The ground-state spin of Mn₆Cr as a centred wheel with 6 spokes

Sites 1…6 are Mn²⁺ (s = 5/2); site 7 is Cr³⁺ (s = 3/2). H = Σ J Sᵢ·Sⱼ over 12 bonds (model values, cm⁻¹):
J = 20 on 1–7, 2–7, 3–7, 4–7, 5–7, 6–7
J = 10 on 1–2, 1–6, 2–3, 3–4, 4–5, 5–6
Without diagonalizing, which total spin from 1/2 to 33/2 has the least energy E(S)? M is the total Sᶻ.

Bounds are rounded outwards (lower ones down, upper ones up) unless marked “about”. Differences and the percentage come from the printed bounds.

Lieb–Mattis fails on the loop 1–2–7–1, with its 3 antiferromagnetic bonds. A best collinear state turns 2, 4, 6 down and frustrates 1–7, 3–7, 5–7, for an energy −825 + 2×225 = −375 and |M| = 3/2.

S(A) sums the spins on the sites A, and a ⊗ b → c gives the sizes of two spins and of their sum. In a coupled state Sᵢ acts as gᵢS(A) (projection theorem), with g = 1 at first. Joining A to B adds the energy K times the product S(A)·S(B), where K = Σ J gᵢgⱼ over the bonds between them:
  Align S(1,3,5) to 15/2: g = 1/3.
  Align S(2,4,6) to 15/2: g = 1/3.
  S(1,3,5) with S(2,4,6), 15/2 ⊗ 15/2 → 4: product (20 − 63.75 − 63.75)/2 = −53.75, K = 6×10×(1/3)×(1/3) = 20/3, energy −1075/3; g scales by 1/2 and 1/2.
  S(1…6) with S₇, 4 ⊗ 3/2 → 5/2: product (8.75 − 20 − 3.75)/2 = −7.5, K = 6×20×(1/6) = 20, energy −150.
So min E ≤ −1075/3 − 150 = −1525/3, with S = 5/2. A matrix-product state certifies E(5/2) ≤ −520.27. Any sector with a lower bound above that is out.

Split H − 50M into solvable pieces, whose minima add up to a lower bound. M′ is a piece's own M:
  5 S(1,2,7)² − 25M′ is least at spin 3/2: 5×3.75 − 25×(3/2) = −18.75; likewise S(1,6,7)², S(2,3,7)², S(3,4,7)², S(4,5,7)² and S(5,6,7)²
Bonds in several pieces get their full J: 2×10 = 20 on 1–7 (and bonds equivalent by symmetry). The pieces' fields total 2×25 = 50 on 1…6; 6×25 = 150 on 7. The field in excess on single spins costs at most 100×(3/2) = 150. Subtract the squares' s(s+1) terms, 637.5. The sum is −6×18.75 − 150 − 637.5 = −900, so at M = S, E(S) ≥ −900 + 50S. That reaches −520.27 at S ≈ 7.59, and excludes S ≥ 17/2.

A moment bound minimizes ⟨H⟩ requiring only ⟨O†O⟩ ≥ 0 for spin polynomials O of a given degree (at degree 3, scalars and vectors on connected sites), and that S² acts as S(S+1) in the moments used. Optimality adds two facts about a sector's lowest state: ⟨[H, Sᵢ·Sⱼ×Sₖ]⟩ = 0, and ⟨[O, [H, O]]⟩ ≥ 0 for O = Σ c Sᵢ·Sⱼ. Certified bounds on E(S) (costs are for S = 5/2), with a dash where one wasn't run:
S | multiplets | degree 1 (4 moments, <0.1 s) ≥ | degree 2 (34, <0.1 s) ≥ | + optimality (34, 0.2 s) ≥ | + degree 3 (155, 0.7 s) ≥ | trial ≤
1/2 | 790 | −607.37 | −509.82 | – | – | –
3/2 | 1476 | −625.01 | −519.44 | −519.08 | −518.00 | −517.87
5/2 | 1974 | −634.71 | −522.25 | −521.82 | −520.44 | −520.27
7/2 | 2240 | −637.47 | −518.25 | −517.76 | −516.04 | −515.83
9/2 | 2270 | −633.46 | −507.42 | – | – | –
11/2 | 2100 | −622.72 | −489.80 | – | – | –
13/2 | 1791 | −605.28 | −465.38 | – | – | –
15/2 | 1414 | −581.16 | −434.17 | – | – | –
The spins not listed are already excluded.

Degree 1 removes none; degree 2 removes S = 1/2, 3/2 and 7/2 to 15/2. E(5/2) is enclosed to 0.17 cm⁻¹ (0.033% of 520.27). So the ground state has S = 5/2, and not the collinear 3/2. The lowest level of another spin lies between −518 + 520.27 = 2.27 and −517.87 + 520.44 = 2.57 cm⁻¹ higher. In H − hM, no higher spin crosses before h = −516.04 + 520.27 = 4.23 cm⁻¹, about 4.5 T at g = 2 (0.9337 cm⁻¹ per tesla).

Uncertified mean ⟨Sᶻᵢ⟩ at M = S = 5/2 in the last relaxation (trial state in brackets): 0.60 (0.60) on {1…6}, −1.07 (−1.07) on {7}. Over all sites they add up to M, apart from rounding.